A three-state model of the dipole moment μ_z of H₂BO⁻, bounded by hand

H₂BO⁻ is planar (yz), with B–O in that order along the twofold axis z. It has B–H = 1.28 Å, B–O = 1.28 Å and ∠HBO = 124°. Take the Coulomb Hamiltonian Ĥ of 8 electrons (8 more are frozen) in 8 orbitals: 1b₂² 5a₁² 1b₁² 2b₂² of Hartree–Fock (RHF) in aug-cc-pVDZ, and the 4 virtual combinations closest to the STO-3G space. A is the dipole moment μ_z, Σqz over all charges q, about the centre of nuclear charge (in D).

Keep only the RHF determinant Φ and the normalized parts 1b₁² → 2b₁² of ĤΦ and 1b₁ → 2b₁ of AΦ. In that order, rounding defines a finite model. With rows separated by semicolons, the energy above Φ's, in 0.01 Eh, is
H = [0, 11, 0; 11, 102, 19; 0, 19, 52],
and A = −0.448 + 0.1B, with
B = [0, 0, 33; 0, 76, 33; 33, 33, 38].
Enclose ⟨B⟩ in the lowest eigenvector ψ of H, whose eigenvalue is E₀. Bounds are rounded outwards.

The bounds on s² and 2sΔ, and the second proof's energy U, are rounded up before they are used. Widths and the percentage come from the printed numbers.

Without its first row and column, H has Gershgorin discs that start at 102 − 19 = 83 and 52 − 19 = 33. By interlacing, its second eigenvalue is at least β = 33. The discs of B give −33 ≤ B ≤ 109. A trial vector with mean energy U and variance σ² is within an angle of ψ whose sine s obeys s² ≤ σ²/(σ² + (β − U)²). If B has mean b and variance Δ² in it, splitting ψ along and across it gives b − 2sΔ − s²(b + 33) ≤ ⟨B⟩ ≤ b + 2sΔ + s²(109 − b).

Φ itself has U = b = 0, σ² = 11² = 121 and Δ² = 33² = 1089. So s² ≤ 121/(121 + 33²) ≈ 0.100, 2sΔ ≤ 20.9, and ⟨B⟩ lies in [−25, 32].

First-order perturbation theory gives (1, −11/102, 0/52), and 20 times that rounds to v = (20, −2, 0). Then v·v = 404, Hv = (−22, 16, −38) and Bv = (0, −152, 594), so U = −472/404 ≈ −1.16832, σ² = 2184/404 − U² ≈ 4.0410, b = 304/404 ≈ 0.752 and Δ² = 375940/404 − b² ≈ 930.0. So s² ≤ 4.0410/(4.0410 + 34.168²) ≈ 0.00345, 2sΔ ≤ 3.59, and ⟨B⟩ lies in [−3.0, 4.8].

Correcting each entry but the first by its residual over H_ii − U gives (20, −2 − 13.7/103.2, 38/53.2), and 5 times that rounds to v = (100, −11, 4). Then v·v = 10137, Hv = (−121, 54, −1) and Bv = (132, −704, 3089), so U = −12698/10137 ≈ −1.252639, σ² = 17558/10137 − U² ≈ 0.16297, b = 33300/10137 ≈ 3.285 and Δ² = 10054961/10137 − b² ≈ 981.1. So s² ≤ 0.16297/(0.16297 + 34.253²) ≈ 0.000139, 2sΔ ≤ 0.739, and ⟨B⟩ lies in [2.5, 4.1].

Correcting each entry but the first by its residual over H_ii − U gives (100, −11 − 40.2/103.3, 4 − 4/53.3), and 5 times that rounds to v = (500, −57, 20). Then v·v = 253649, Hv = (−627, 66, −43) and Bv = (660, −3672, 15379), so U = −318122/253649 ≈ −1.25418196, σ² = 399334/253649 − U² ≈ 0.0013843, b = 846884/253649 ≈ 3.339 and Δ² = 250432825/253649 − b² ≈ 976.2. So s² ≤ 0.0013843/(0.0013843 + 34.254²) ≈ 1.18×10⁻⁶, 2sΔ ≤ 0.0679, and ⟨B⟩ lies in [3.27, 3.41].

A second proof needs no gap. If H + λB − L is positive, its mean in ψ gives λ⟨B⟩ ≥ L − E₀ ≥ L − U, with U = −1.25418 from the last v. Each L is just under the lowest eigenvalue of H + λB, found numerically, at the best of 12 round λ of each sign. For λ = 0.001 and L = −1.25085 that matrix is [1.25085, 11, 0.033; 11, 103.32685, 19.033; 0.033, 19.033, 53.28885]. Eliminating from the last row up, exactly but shown rounded, leaves [1.25083, 10.988214; 10.988214, 96.528897], and finally 1.25083 − 10.988214²/96.528897 ≈ 4×10⁻⁶. All pivots are positive, so ⟨B⟩ ≥ (−1.25085 + 1.25418)/0.001 = 3.33.

For λ = −0.001 and L = −1.25761 that matrix is [1.25761, 11, −0.033; 11, 103.18161, 18.967; −0.033, 18.967, 53.21961]. Eliminating from the last row up, exactly but shown rounded, leaves [1.25759, 11.011761; 11.011761, 96.421938], and finally 1.25759 − 11.011761²/96.421938 ≈ 4×10⁻⁶. All pivots are positive, so ⟨B⟩ ≤ (−1.25761 + 1.25418)/(−0.001) = 3.43.

The second proof's interval is 1.4 times narrower than the first proof's best. Together they put ⟨B⟩ in [3.33, 3.41], and this model's ⟨A⟩ in [−0.115, −0.107] D. Diagonalization (uncertified) gives E₀ = −1.25421, a second eigenvalue of 45.9 against β = 33, and ⟨B⟩ = 3.380, of whose size the width is 2.4%. With all ¹A₁ states of these orbitals, ⟨A⟩ would be 0.03; the bounds cover neither the truncation nor the rounding.